Weighted clusters for the SU(4) Heisenberg model on the J₁–J₂–J₃ triangular lattice, J = (1, 0.5, 0.5)

SU(4) spins, each with four colours, sit on the infinite J₁–J₂–J₃ triangular lattice. Its 2D cell has one site (A), and A(1,0) is A shifted by (1,0) cells. Each cell's nine bonds form three symmetry classes:
class 1, J₁ = 1: A–A(1,0), A–A(0,1), A–A(1,−1) (first neighbours, making a connected net)
class 2, J₂ = 0.5: A–A(1,1), A–A(2,−1), A–A(1,−2) (second neighbours, making separate nets)
class 3, J₃ = 0.5: A–A(2,0), A–A(0,2), A–A(2,−2) (third neighbours, making separate nets)
H = Σ J Pᵢⱼ counts each bond once. Pᵢⱼ swaps two sites' colours. Bound the ground-state energy per site, e.

Bounds are rounded outwards (lower ones down, upper ones up), and a tiny safety margin can shift even round values. Gaps and percentages come from the printed numbers.

Let p₁, p₂, p₃ be the means of ⟨P⟩ over each class. Then e = 3p₁ + 1.5 p₂ + 1.5 p₃. The contents of Young diagrams with at most four rows show 6p₁ + 6p₃ ≥ −3 on a twelve-arm star and 6p₁ + 6p₂ ≥ −3 on a twelve-arm star. Multiplying by 0.25 and 0.25 and summing gives e ≥ −1.5000.

Any state bounds e from above. These repeat a unit along the given cell vectors, perhaps with commuting or disjoint gates on top, so that interval arithmetic can evaluate them on the infinite lattice.
optimized unit | repeated by | e ≤
17 unentangled spins | (6,−5) (1,2) | 0.7470
one 8-site cluster | (3,−2) (1,2) | −0.2139
one 8-site cluster joined by four 2-site gates | (3,−2) (1,2) | −0.2139

For Anderson's cluster bound, spread one cell's total couplings, 3 for p₁, 1.5 for p₂ and 1.5 for p₃, over the matching terms in a cluster, to make an operator W. Averaged over its symmetry copies, ⟨W⟩ = e in the ground state, so e ≥ λ for its lowest eigenvalue λ. The weights can be tuned, and other terms added with weights that cancel over equivalent places, since neither changes that average. These are five of 38 clusters tried with tuned weights, each the best trade-off of bound and simplicity in its size range, except III, picked as a weaker contrast:
I, a 5-site simplex: A, A(1,0), A(−1,0), A(0,1), A(0,−1)
II, a 6-site simplex with one of its 30 neighbours: A, A(1,0), A(−1,0), A(0,−1), A(1,−1), A(1,−2), A(−1,−2)
III, A with six of its 18 neighbours: A, A(1,0), A(−1,0), A(0,1), A(0,−1), A(1,−1), A(−1,1)
IV, a 6-site simplex with two of its 30 neighbours: A, A(1,0), A(−1,0), A(0,1), A(0,−1), A(−1,1), A(1,−1), A(−3,3)
V, a tetrahedron with six of its 26 neighbours: A, A(1,0), A(0,1), A(1,1), A(2,−1), A(−1,2), A(2,0), A(1,−1), A(−1,1), A(0,2)

The table has certified lower bounds on e, with the number of free weights in brackets. The gap is from a row's best bound to the best trial state's energy, relative to 1.7139, that state's depth below the infinite-temperature energy 1.5.
cluster | sites | bonds by class | equal weights | tuned weights | added pair terms | added three-site terms | gap | seconds
I | 5 | 6+2+2 | −3.5001 | −3.1876 (1) | none free | none free | 174% | 0.1
II | 7 | 9+4+5 | −2.3768 | −2.0614 (8) | none free | −2.0602 (17) | 108% | 0.6
III | 7 | 12+6+3 | −2.2501 | −2.2501 (1) | none free | −2.2501 (2) | 119% | 0.3
IV | 8 | 12+6+4 | −2.2501 | −1.9876 (11) | none free | −1.9706 (27) | 102% | 1
V | 10 | 19+11+8 | −1.5409 | −1.4572 (10) | −1.4566 (11) | not run | 73% | 4
On V, tuned weights close 6.3% of the gap from −1.5409 and added pair terms 0.045%.

Number the sites of V from 1 to 10. Each row's terms share its weight evenly.
for | terms | equal weight | mean in a ground state of that W | tuned weight
p₁ | 1–2, 1–3, 2–4, 3–4 | 12/19 | −0.479 | 0.99
p₁ | 1–8, 1–9, 4–7, 4–10 | 12/19 | −0.092 | 0.87
p₁ | 2–3 | 3/19 | 0.973 | 0.13
p₁ | 2–5, 3–6 | 6/19 | −0.267 | 0.17
p₁ | 2–7, 2–8, 3–9, 3–10 | 12/19 | −0.320 | 0.41
p₁ | 5–7, 5–8, 6–9, 6–10 | 12/19 | −0.230 | 0.43
p₂ | 1–4 | 3/22 | 0.873 | 0.34
p₂ | 1–5, 1–6, 4–5, 4–6 | 6/11 | −0.195 | 0.65
p₂ | 2–9, 2–10, 3–7, 3–8 | 6/11 | −0.316 | 0.3
p₂ | 7–8, 9–10 | 3/11 | 0.479 | 0.21
p₃ | 1–7, 1–10, 4–8, 4–9 | 0.75 | −0.620 | 0.98
p₃ | 2–6, 3–5 | 0.375 | −0.450 | 0.23
p₃ | 7–10, 8–9 | 0.375 | −0.637 | 0.29
Equal weights let p₁ be −0.479 on 1–2 but 0.973 on the equivalent 2–3. Tuning gives these two terms the weights 0.25 and 0.13, and both means become −0.181 in a mixture of the tuned W's lowest states. For the Young diagrams [3,3,2,2], [4,2,2,2], [3,3,3,1], [4,3,2,1], [4,4,1,1], W's lowest levels are −1.4577, −1.3802, −1.3758, −1.2438, −1.0880, and no other sector goes below the least of them. With these rounded weights, interval Cholesky factorization proves W ≥ −1.4577, so e ≥ −1.4577. The table's −1.4572 comes from a separate certificate, with the weights tuned to seven decimals.

That optimum still tells apart operators that the lattice makes equivalent. Added terms equalize the set below.
added terms | mean beforehand | weight
P on 5–9, 5–10, 6–7, 6–8 | 0.591 | −0.0254
P on 7–9, 8–10 | 0.637 | 0.0254
The 13 earlier weights are now 1.0075, 0.874, 0.1346, 0.1664, 0.4044, 0.4131, 0.3408, 0.6322, 0.3089, 0.2181, 0.9714, 0.2329, 0.2957. With this rounding, W ≥ −1.4566, so e ≥ −1.4566, a gain of 0.0011.

So −1.4566 ≤ e ≤ −0.2139, which is 0.9609 to 2.2036 below the unentangled state's 0.7470.
uncertified mean | optimum of cluster V | best trial state | difference × coefficient in e
p₁ | −0.1838 | −0.2640 | −0.2406
p₂ | 0.0140 | 0.1606 | 0.2199
p₃ | −0.6174 | 0.2248 | 1.2633
The last column adds up to 1.2426, which differs from cluster V's gap of 1.2427 owing to rounding.

Retuning cluster IV, without added terms, at other values of J₂ gives these bounds, beside its uncertified means:
J₂ | e ≥ | p₁ | p₂ | p₃
−0.1 | −2.0826 | −0.29 | 0.20 | −0.77
0.1 | −2.0009 | −0.30 | 0.08 | −0.76
0.3 | −1.9828 | −0.31 | −0.001 | −0.70
0.7 | −2.1042 | −0.19 | −0.32 | −0.58
0.9 | −2.3532 | −0.17 | −0.47 | −0.39
1.3 | −3.4001 | 0.11 | −1.00 | 0.11